A particle in a heptomino

· · · A ·
B C D E F
G · · · ·

A to G are unit squares. Bound the lowest eigenvalue λ of the continuum −∇² in the lettered region, with ψ = 0 on its walls. How much does λ rise when one square is removed?

Bounds, including those on each rise, are rounded outwards (lower ones down, upper ones up). Gaps and rises come from the printed bounds.

Enlarging the region lowers λ, so the enclosing 5×3 box gives λ ≥ π²(1/25 + 1/9) ≥ 1.491. Rounding it into a disc of the same area 7 also lowers it (Faber–Krahn), so λ ≥ 2.4048²π/7 ≥ 2.595. Along a wall-to-wall chord of length ℓ, the kinetic energy is at least π²/ℓ² per unit probability. Summed over the axis-parallel chords through a point, 1/ℓ² is 1/25 + 1/4 = 29/100 in B and E; 1/25 + 1 = 26/25 in C, D and F; 1/4 + 1 = 5/4 in A and G. So λ ≥ 29π²/100 ≥ 2.862.

The inscribed 5×1 rectangle BCDEF gives λ ≤ 26π²/25 ≤ 10.27. A better trial state mixes the normalized ground states of three rectangles, each extended by zero: u₁ on BCDEF (5×1, level 10.27), u₂ on AE (1×2, level 12.34) and u₃ on BG (1×2, level 12.34). Where they overlap, (∫uᵢuⱼ, ∫∇uᵢ·∇uⱼ) is (0.273, 0.785) for u₁u₂; (0.104, 0.300) for u₁u₃. These are rounded to the safe side, and ψ = 10u₁ + 5u₂ + 2u₃ has ∫ψ² ≥ 160.46 and ∫|∇ψ|² ≤ 1475.36, so λ ≤ 9.195.

Hersch's method gives each shared edge its own number p, and adds p∫ψ² over that edge to the energy on one side and −p∫ψ² on the other, which changes nothing in total. Each square then separates into intervals with these Robin coefficients at their ends (∞ at walls), and λ is at least the lowest square's level. The table gives each interval's two coefficients and its ground state, with rounded constants and coordinates measured within the square, and adds up the exact levels, each rounded down.

square | x ends: ground state | y ends: ground state | level ≥
A | (∞, ∞): sin(πx) | (−1.7, ∞): sinh(1.55(1−y)) | 9.86 − 2.42 = 7.44
B | (∞, 0.1): sin(1.63x) | (1.7, ∞): sin(2.22(1−y)) | 2.66 + 4.94 = 7.60
C | (−0.1, −1.4): cosh(1.55x − 0.065) | (∞, ∞): sin(πy) | −2.41 + 9.86 = 7.45
D | (1.4, −1.5): cosh(1.51x + 1.7) | (∞, ∞): sin(πy) | −2.27 + 9.86 = 7.59
E | (1.5, 1.7): cos(1.58x − 0.76) | (∞, 1.7): sin(2.22y) | 2.49 + 4.94 = 7.43
F | (−1.7, ∞): sinh(1.55(1−x)) | (∞, ∞): sin(πy) | −2.42 + 9.86 = 7.44
G | (∞, ∞): sin(πx) | (∞, −1.7): sinh(1.55y) | 9.86 − 2.42 = 7.44

Hence λ ≥ 7.43, set by E. Subdividing tightens this. Each row below uses the optimal p on its grid for the lower bound, and Rayleigh–Ritz with piecewise biquadratic functions for the upper one. Graded parts grow as 1:3:5:… from both ends.

parts per side | numbers p | functions | lower | upper | gap/upper | time
1 | 6 | 13 | 7.46 | 8.34 | 11% | 6 ms
2 equal | 40 | 81 | 7.56 | 8.21 | 7.9% | 10 ms
4 equal | 192 | 385 | 7.81 | 8.14 | 4.1% | 20 ms
8 equal | 832 | 1665 | 7.96 | 8.11 | 1.8% | 0.2 s
8 graded | 832 | 1665 | 8.030 | 8.096 | 0.82% | 80 ms
16 graded | 3456 | 6913 | 8.073 | 8.094 | 0.26% | 0.4 s

The certificate's 7.43 closes 87% of the gap between the chords' 2.862 and the upper bound 8.094.

Removing a square can only raise λ. The same method encloses the new level, here for five of the squares, favouring the well-occupied ones, beside the (uncertified) probability that each held before. Rises are measured from [8.073, 8.094].

removed | probability | lower | upper | rise
A | 14% | 9.334 | 9.359 | 15% to 16%
B, which cuts off G | 0.2% | 8.068 | 8.101 | at most 0.35%
D, which cuts off AEF | 12% | 9.611 | 9.641 | 18% to 20%
E, which cuts off A and F | 64% | 9.380 | 9.407 | 15% to 17%
F | 8.5% | 9.179 | 9.204 | 13% to 15%